A bound from hypervirial identities for a quadratic-plus-quartic potential in three dimensions

(a) A particle in three dimensions has H = −∇² + V with V = r⁴/2 + r²/4 (ħ²/2m = 1). E₀ is its lowest energy with angular momentum ℓ = 2. Bound E₀ from below using only the relations between the moments of an eigenstate.
(b) As in (a), with ℓ = 3.

Bounds are rounded outwards (lower ones down, upper ones up). Gaps and percentages come from the rounded numbers as printed.

(a) Writing ψ = r²Yf(r), with Y a spherical harmonic, makes f a radial function in 7 dimensions, with ∇²f = f″ + 6f′/r and weight r⁶.

In an eigenstate the commutator of H with rⁿ⁺¹ d/dr averages to zero. Eliminating f′² by the equation of motion leaves E⟨rⁿ⟩ = ⟨rⁿV + rⁿ⁺¹V′/(2n + 2)⟩ − (n(n − 5)(n + 5)/(4(n + 1)))⟨rⁿ⁻²⟩. A combination of these reads E⟨w⟩ = ⟨wU⟩, and if its weight w(r) is positive then E ≥ inf U.

Here
  n = 2: E⟨r²⟩ = ⟨5r⁶/6 + r⁴/3 + 7/2⟩
The weight w = r² gives wU = 5r⁶/6 + r⁴/3 + 7/2, and
  r²(U − 22/5) = 5r⁶/6 + r⁴/3 − 22r²/5 + 7/2 = (r² − 6/5)²(5r²/6 + 7/3) + 7/50 ≥ 0
so E₀ ≥ 22/5 = 4.4.

Add
  n = 4: E⟨r⁴⟩ = ⟨7r⁸/10 + 3r⁶/10 + 9r²/5⟩
  n = 6: E⟨r⁶⟩ = ⟨9r¹⁰/14 + 2r⁸/7 − 33r⁴/14⟩
The weight w = r⁶ − 6r⁴ + 10r² = r²(r² − 3)² + r² gives wU = 9r¹⁰/14 − 137r⁸/35 + 98r⁶/15 + 41r⁴/42 − 54r²/5 + 35, and
  r²(r⁴ − 6r² + 10)(U − 27/5) = 9r¹⁰/14 − 137r⁸/35 + 17r⁶/15 + 7009r⁴/210 − 324r²/5 + 35 = (r² − 5/4)²[(r² − 3)²(9r²/14 + 11/20) + (r² − 25/6)² + 701r²/3360 + 4/45] + 325r⁴/672 + 587r²/53760 ≥ 0
so E₀ ≥ 27/5 = 5.4.

Upper bound. The mean energy of any trial state is at least E₀. The state f = e^(−ar²/2) has ⟨rⁿ⁺²⟩/⟨rⁿ⟩ = (n + 7)/(2a), and kinetic energy 7a/2. So ⟨H⟩ = 7a/2 + 63/(8a²) + 7/(8a), which has a minimum near a = 1.70, and a = 5/3 gives E₀ ≤ 35/6 + 567/200 + 21/40 = 1379/150 < 9.194.

So 5.400 ≤ E₀ ≤ 9.194, a gap of 42% of the height above the bottom of the well. Numerically (uncertified) E₀ ≈ 9.1355. On the same scale the lower bounds 4.400 and 5.400 miss it by 52% and 41%, and the upper by 0.64%.

(b) Writing ψ = r³Yf(r), with Y a spherical harmonic, makes f a radial function in 9 dimensions, with ∇²f = f″ + 8f′/r and weight r⁸.

Eliminating f′² by the equation of motion leaves E⟨rⁿ⟩ = ⟨rⁿV + rⁿ⁺¹V′/(2n + 2)⟩ − (n(n − 7)(n + 7)/(4(n + 1)))⟨rⁿ⁻²⟩.

Here
  n = 2: E⟨r²⟩ = ⟨5r⁶/6 + r⁴/3 + 15/2⟩
The weight w = r² gives wU = 5r⁶/6 + r⁴/3 + 15/2, and
  r²(U − 22/3) = 5r⁶/6 + r⁴/3 − 22r²/3 + 15/2 = (5/6)r²(r² − 3/2)² + (17/6)(r² − 13/8)² + 7/384 ≥ 0
so E₀ ≥ 22/3 > 7.33.

Upper bound. The state f = e^(−ar²/2) has ⟨rⁿ⁺²⟩/⟨rⁿ⟩ = (n + 9)/(2a), and kinetic energy 9a/2. So ⟨H⟩ = 9a/2 + 99/(8a²) + 9/(8a), which has a minimum near a = 1.81, and a = 7/4 gives E₀ ≤ 63/8 + 198/49 + 9/14 = 4923/392 < 12.56.

So 7.33 ≤ E₀ ≤ 12.56, a gap of 42% of the height above the bottom of the well. Numerically (uncertified) E₀ ≈ 12.482. On the same scale the lower bound misses it by 41%, and the upper by 0.62%.